Saturation field of competing exchange on the kagome lattice with fully connected hexagons, J = (−1, 0.4, 0.8)

Spins 1/2 sit on the infinite kagome lattice with fully connected hexagons. Its 2D cell has three sites (A1 to A3), and A2(0,−1) is A2 shifted by (0,−1) cells. Each cell's 15 bonds form three symmetry classes:
class 1, J₁ = −1: A1–A2, A1–A2(0,−1), A1–A3, A1–A3(1,−1), A2–A3, A2–A3(1,0) (making a connected net)
class 2, J₂ = 0.4: A1–A2(−1,0), A1–A2(1,−1), A1–A3(1,0), A1–A3(0,−1), A2–A3(0,1), A2–A3(1,−1) (second neighbours, making separate nets)
class 3, J₃ = 0.8: A1–A1(1,0), A2–A2(1,−1), A3–A3(0,1) (diameters of the hexagons, making chains)
H = Σ J Sᵢ·Sⱼ − h Σ Sᶻᵢ counts each bond once, with ħ = 1. Bound h*, the least h at which the fully polarized state is a ground state.

Bounds are rounded outwards (lower ones down, upper ones up), and a tiny safety margin can shift even round values. Gaps come from the printed bounds.

Let p₁, p₂, p₃ average the singlet projector Π = 1/4 − S·S by class, and n average ν = 1/2 − Sᶻ. A cell's energy exceeds the polarized state's by 6p₁ − 2.4 p₂ − 2.4 p₃ + 3hn. Since 0 ≤ Πᵢⱼ ≤ νᵢ + νⱼ, and the antiferromagnetic couplings sum to 3.2 at A1, h* ≤ 3.2.

Give a magnon, or one flipped spin, the amplitudes u = 0, 1, 1 on A1, A2, A3, changing sign with each step along the second axis. A bond's Π is then (Δu)²/2, and by class Σ(Δu)² is 4 × 1² = 4, 4 × 1² + 2 × 2² = 12 and 2 × 2² = 8. So h* ≥ (−4 + 0.4 × 12 + 0.8 × 8)/(2 × 2) = 9/5 = 1.8.

A search for compact bound states of two, three or four magnons found none that beats one magnon.

Spread the coefficients of 6p₁ − 2.4 p₂ − 2.4 p₃ + 3hn over a cluster to make an operator W, perhaps with added terms whose weights cancel over equivalent places. If W ≥ 0, then summing its symmetry copies shows that no state lies below the polarized one, so h* ≤ h. Here is one of 24 clusters tried with tuned weights, the best trade-off of bound and simplicity in its size range:
I, a 5-site simplex: A1, A3, A1(−1,0), A2(−1,0), A3(0,−1)
The table has the best h at which a search by Newton's method certified each, to 0.001, with the number of free weights in brackets.
cluster | sites | equal weights | tuned weights | added pair terms | added three-site terms | gap relative to 1.800 | seconds
I | 5 | 2.790 | 1.808 (5) | 1.801 (11) | 1.801 (24) | 0.056% | 0.3

At h = 1.81, number the sites of I from 1 to 5 and share out these weights evenly:
Π, class 1, total 6: 1.96 over 1–2, 3–5; 4.04 over 2–4, 3–4
Π, class 2, total −2.4: −1.51 over 1–4, 4–5; 0.05 over 1–5; −0.94 over 2–3
Π, class 3, total −2.4: −2.4 over 1–3, 2–5
ν, total 5.43: 2.85 over 1, 5; 2.49 over 2, 3; 0.09 over 4
With 1 to 5 flipped spins, W's lowest levels are 0.00084, 0.00073, 0.31, 2.7, 5.4. Interval Cholesky factorization proves W ≥ 0.00072 outside the polarized state, where it vanishes, so h* ≤ 1.81. The table's 1.808 comes from a separate certificate at that h, with the weights tuned to seven decimals.

The best upper bound is the table's entry for I with added pair terms, whose certificate isn't printed. So 1.800 ≤ h* ≤ 1.801. The two sides are only 0.001 apart.